XY network of six spins with a mode that stretches one bond and shortens another

With Pauli matrices X, Y, Z, and no cut-off on the quanta, whose energy is the unit,
H = h + a†a + gV(a + a†), g = 0.4,
h = 0.5(Z₁ + Z₂ + Z₃ + Z₄ + Z₅ + Z₆) + 0.25(X₁X₂ + Y₁Y₂ + X₂X₃ + Y₂Y₃ + X₂X₄ + Y₂Y₄ + X₂X₅ + Y₂Y₅ + X₂X₆ + Y₂Y₆ + X₃X₄ + Y₃Y₄ + X₃X₅ + Y₃Y₅ + X₄X₅ + Y₄Y₅),
V = X₂X₆ + Y₂Y₆ − X₄X₅ − Y₄Y₅.
Enclose the lowest energy E.

Bounds, which may include a small safety margin, are rounded outwards (lower ones down, upper ones up). Gaps come from the printed numbers.

h has the lowest level −3.000. With |A|² = A†A, dropping |a + gV|² leaves h − 0.16V² ≥ −4.023, where
V² = 4 − 2(Z₂Z₆ + Z₄Z₅) − 2(X₂X₄X₅X₆ + X₂Y₄Y₅X₆ + Y₂X₄X₅Y₆ + Y₂Y₄Y₅Y₆).
The bound ignores the commutators
C = [h, V] = 0.5i(X₁Z₂Y₆ − Y₁Z₂X₆ + Z₂X₃Y₆ − Z₂Y₃X₆ − X₂Y₄Z₅ − X₂Z₄Y₅ + Y₂X₄Z₅ + Y₂Z₄X₅ + Z₂X₄Y₆ − Z₂Y₄X₆ + Z₂X₅Y₆ − Z₂Y₅X₆ − X₃Y₄Z₅ − X₃Z₄Y₅ + Y₃X₄Z₅ + Y₃Z₄X₅),
D = [V, C] = −X₁X₂ − Y₁Y₂ − X₂X₃ − Y₂Y₃ − X₃X₄ − Y₃Y₄ − X₃X₅ − Y₃Y₅ − 2(X₂X₄ + Y₂Y₄ + X₂X₅ + Y₂Y₅) − 2(Z₂X₄Z₅X₆ + Z₂Y₄Z₅Y₆ + Z₂Z₄X₅X₆ + Z₂Z₄Y₅Y₆),
C†C = 4 + 0.5(X₁X₃ + Y₁Y₃ + X₁X₄ + Y₁Y₄ + X₁X₅ + Y₁Y₅ − Z₁Z₆ − Z₂Z₄ − Z₂Z₅ + X₃X₄ + Y₃Y₄ − Z₃Z₄ + X₃X₅ + Y₃Y₅ − Z₃Z₅ − Z₃Z₆ − Z₄Z₆ − Z₅Z₆) + X₂X₃ + Y₂Y₃ + 1.5(X₄X₅ + Y₄Y₅) + X₂X₃X₄X₅ + Y₂Y₃Y₄Y₅ − X₂X₄X₅X₆ + X₂Z₄Z₅X₆ − Y₂Y₄Y₅Y₆ + Y₂Z₄Z₅Y₆ + 0.5(X₂Y₃X₄Y₅ + X₂Y₃Y₄X₅ + Y₂X₃X₄Y₅ + Y₂X₃Y₄X₅ + Z₂X₃Z₄X₆ + Z₂Y₃Z₄Y₆ + Z₂X₃Z₅X₆ + Z₂Y₃Z₅Y₆ − X₂X₄Y₅Y₆ − X₂Y₄X₅Y₆ − Y₂X₄Y₅X₆ − Y₂Y₄X₅X₆ − Z₂X₄Z₅X₆ − Z₂Y₄Z₅Y₆ − Z₂Z₄X₅X₆ − Z₂Z₄Y₅Y₆) − 0.5(X₁Z₂X₃Y₄Z₅Y₆ + X₁Z₂X₃Z₄Y₅Y₆ − X₁Z₂Y₃X₄Z₅Y₆ − X₁Z₂Y₃Z₄X₅Y₆ − Y₁Z₂X₃Y₄Z₅X₆ − Y₁Z₂X₃Z₄Y₅X₆ + Y₁Z₂Y₃X₄Z₅X₆ + Y₁Z₂Y₃Z₄X₅X₆).

Eigenstates have ⟨[H, Va]⟩ = ⟨(C − V)a − gV²⟩ = 0. Adding cg times this and its adjoint turns the square into |a + g(1 − c)V − gcC|², and leaves h − g²[(1 + c²)V² − c(1 − c)D + c²C†C]. Its lowest level, a lower bound on E for any c, is at least −3.999 at c = 0.03, −3.988 at 0.05, −3.981 at 0.1, −3.999 at 0.15 and −4.042 at 0.2 (near the best of eleven values tried, 20 ms in all). For c = 0.1 the operator is
h − 0.1616V² + 0.0144D − 0.0016C†C.

The adiabatic bound works with the coordinate q = (a + a†)/2 instead. The zero-point energy of an oscillator of frequency κ gives a†a ≥ (1 − κ²)q² − (1 − κ)/2, and what is left can be minimized at each q. The lowest level of h + 0.8qV is concave in q, so it lies above its chords, and its slope is at most 3.2 in size. At q = −2, −1.75, …, 2 it is at least −7.492, −6.707, −5.928, −5.159, −4.408, −3.701, −3.301, −3.001, −3.001, −3.244, −3.605, −4, −4.69, −5.412, −6.155, −6.911, −7.677. With κ = 0.1 the worst piece is −1.619 − 3.024q + 0.99q² − 0.45, at q ≈ 1.527, so E ≥ −4.379. A finer and wider grid gives −4.378 at κ = 0.1, and a coherent state at q = 1.5 gives E ≤ −3.904.

Ritz gives −3.272 with 1 quantum, −3.391 with 2, −3.776 with 4 and −3.9241 with 8. From below, E ≥ x if every 64×64 pivot Fₙ = h + n − x − (n + 1)g²VFₙ₊₁⁻¹V is positive, where a completed square shows Fₙ ≥ n/2 for large n. With that and Ritz at 23 quanta, E is in [−3.9274776, −3.9274775] (0.1 s). Relative to the shift from h's level (≈ 0.927) the gaps are 10% (square), 5.8% (commutator) and 49% (adiabatic).

uncertified means | h | V² | D | C†C
lowest level at c = 0 | −1.82 | 13.77 | 6.00 | 10.04
at c = 0.1 | −1.76 | 14.07 | 5.17 | 9.83
Ritz state, with ⟨a†a⟩ ≈ 2.2 | −1.69 | 14.36 | 4.51 | 9.89

As g varies, with the lower bounds on the left:
g | square | commutator (c) | adiabatic (κ) | E | coherent state
0.1 | −3.000 | −3.000 (0) | −3.085 (0.85) | [−3.000, −2.999] | −2.999
0.2 | −3.060 | −3.052 (0.15) | −3.281 (0.65) | [−3.038, −3.037] | −3.019
0.3 | −3.234 | −3.219 (0.15) | −3.531 (0.4) | [−3.194, −3.193] | −3.172
0.4 | −4.023 | −3.981 (0.1) | −4.378 (0.1) | [−3.928, −3.927] | −3.904
0.6 | −6.995 | −6.964 (0.05) | −7.413 (0.05) | [−6.930, −6.929] | −6.922
0.8 | −11.379 | −11.358 (0.03) | −11.835 (0) | [−11.337, −11.336] | −11.330